Making a bootstrap see the offset charge of a loop of four Josephson junctions

Superconducting islands 1, 2 and 3 and the ground, 0, are joined by the junctions 1–0 (area 0.5), 1–3 (area 0.5), 2–0 and 2–3 (flux phase π). A junction of the default area, 1, has capacitance C and Josephson energy 1, in units of e²/2C. H = 4(n − g)ᵀc⁻¹(n − g) + V, where c is the capacitance matrix in units of C, nⱼ = −i ∂/∂φⱼ counts Cooper pairs, with no cut-off, the offset charges are g = (0.4, 0, 0), and
  V = −0.5 cos φ₁ − cos φ₂ − 0.5 cos(φ₁ − φ₃) + cos(φ₂ − φ₃).
Bound the ground energy E₀.

Bounds, including those on the charging energy, ε and the shift, are rounded outwards (lower ones down, upper ones up). Gaps and percentages come from the printed numbers.

Here c = [1, 0, −0.5; 0, 2, −1; −0.5, −1, 1.5], so the charging energy at g = 0 is (16n₁² + 8n₁n₂ + 16n₁n₃ + 10n₂² + 16n₂n₃ + 16n₃²)/3. With the offsets it is (400n₁² + 200n₁n₂ + 400n₁n₃ + 250n₂² + 400n₂n₃ + 400n₃² − 320n₁ − 80n₂ − 160n₃ + 64)/75. With uⱼ = exp(iφⱼ), n − g has the same commutators as n, so squares alone can't prove more than the ground energy at g = 0. But charges are integers, which makes each of these products P nonnegative:
  n₁(n₁ − 1), n₂(n₂ − 1), n₃(n₃ − 1), (n₁ + n₂)(n₁ + n₂ − 1), (n₁ + n₃)(n₁ + n₃ − 1), (n₂ + n₃)(n₂ + n₃ − 1), (n₁ − n₃)(n₁ − n₃ − 1), (n₁ − n₂)(n₁ − n₂ − 1), (n₂ − n₃)(n₂ − n₃ − 1), (n₁ + n₂ + n₃)(n₁ + n₂ + n₃ − 1)

Subtracting
  2.4n₁(n₁ − 1) + 0.7(n₁ + n₃)(n₁ + n₃ − 1) + 0.7(n₁ + n₂ + n₃)(n₁ + n₂ + n₃ − 1)
leaves the charging energy (230n₁² + 190n₁n₂ + 380n₁n₃ + 395n₂² + 590n₂n₃ + 590n₃² − 70n₁ − 55n₂ − 110n₃ + 128)/150, which is at least 0.8073 for all real n. Its offset can only raise the energy, so E₀ ≥ 0.8073 + min ε, where ε is the local energy of any exp F under (46n₁² + 38n₁n₂ + 76n₁n₃ + 79n₂² + 118n₂n₃ + 118n₃²)/30 + V. Take
  F = 0.2 cos φ₁ + 0.28 cos φ₂ + 0.11 cos(φ₁ − φ₃) − 0.28 cos(φ₂ − φ₃)
  ∂₁F = −0.2 sin φ₁ − 0.11 sin(φ₁ − φ₃)
  ∂₂F = −0.28 sin φ₂ + 0.28 sin(φ₂ − φ₃)
  ∂₃F = 0.11 sin(φ₁ − φ₃) − 0.28 sin(φ₂ − φ₃)
  ε = (−19115 − 14500 cos φ₁ − 19700 cos φ₂ + 3480 cos φ₃ + 2300 cos 2φ₁ + 2660 cos(φ₁ + φ₂) − 13300 cos(φ₁ − φ₃) + 420 cos(φ₁ − φ₂) + 7742 cos 2φ₂ + 19700 cos(φ₂ − φ₃) + 440 cos(2φ₁ − φ₃) − 420 cos(φ₁ + φ₂ − φ₃) − 2660 cos(φ₁ − φ₂ + φ₃) + 3080 cos(φ₁ − φ₂ − φ₃) − 3920 cos(2φ₂ − φ₃) + 1331 cos(2φ₁ − 2φ₃) − 3080 cos(φ₁ + φ₂ − 2φ₃) + 7742 cos(2φ₂ − 2φ₃))/75000
A sum of squares proves ε ≥ −0.76, so E₀ ≥ 0.0473. On the charge states (0, −1, 0), (0, −1, 1), (0, 0, 0), (0, 1, −1), (0, 1, 0), (1, 0, 0),
  H = [394/75, 0, −0.5, 0, 0, 0; 0, 3.12, 0.5, 0, 0, 0; −0.5, 0.5, 64/75, 0.5, −0.5, −0.25; 0, 0, 0.5, 394/75, 0, 0; 0, 0, −0.5, 0, 3.12, 0; 0, 0, −0.25, 0, 0, 1.92],
and the vector (0.11, −0.19, 1, −0.11, 0.19, 0.18) gives E₀ ≤ 0.512.

Level L imposes ⟨O†O⟩ ≥ 0 on products of up to L of V's exponentials, or up to L − 1 and one charge, and ⟨O†PO⟩ ≥ 0 on products of up to L − 1. The duals are checked exactly. The gap is the distance to the best upper bound, relative to the shift E₀(g) − E₀(0) ≈ 0.794.

L | free moments | lower bound without P | with P | gap | seconds
1 | 38 | −0.56 | 0.10 | 0.46 | 0.06
2 | 340 | −0.3352 | 0.4535 | 0.012 | 8

A trial state with all |nⱼ| ≤ 9 gives E₀ ≤ 0.4631. At g = 0, the last bound without P and a similar trial state put E₀(0) in [−0.3352, −0.3305], so the shift lies in [0.7840, 0.7983].

kept at level 2 (selected cases) | lower bound | part of the full gain
no P | −0.3352 | 0%
only ⟨P⟩ ≥ 0 | 0.3486 | 86.7%
only single islands' P | 0.3762 | 90.2%
only P = n₁(n₁ − 1) | 0.2840 | 78.5%
only P = n₂(n₂ − 1) | −0.3352 | 0%
only P = n₃(n₃ − 1) | −0.3352 | 0%
only P = (n₁ + n₂)(n₁ + n₂ − 1) | −0.1902 | 18.4%
only P = (n₁ + n₃)(n₁ + n₃ − 1) | −0.0091 | 41.3%
only P = (n₂ + n₃)(n₂ + n₃ − 1) | −0.3352 | 0%
only P = (n₁ + n₂ + n₃)(n₁ + n₂ + n₃ − 1) | −0.0091 | 41.3%
everything | 0.4535 | 100%

The last optimum without P has ⟨n⟩ = g, and its least ⟨P⟩ is ⟨n₁(n₁ − 1)⟩ = −0.23, which no integer charge allows.

As the first offset varies:

g₁ | E₀, from level 2 and a trial state
0 | [−0.3352, −0.3305]
0.1 | [−0.2855, −0.2798]
0.2 | [−0.1349, −0.1281]
0.3 | [0.1144, 0.1223]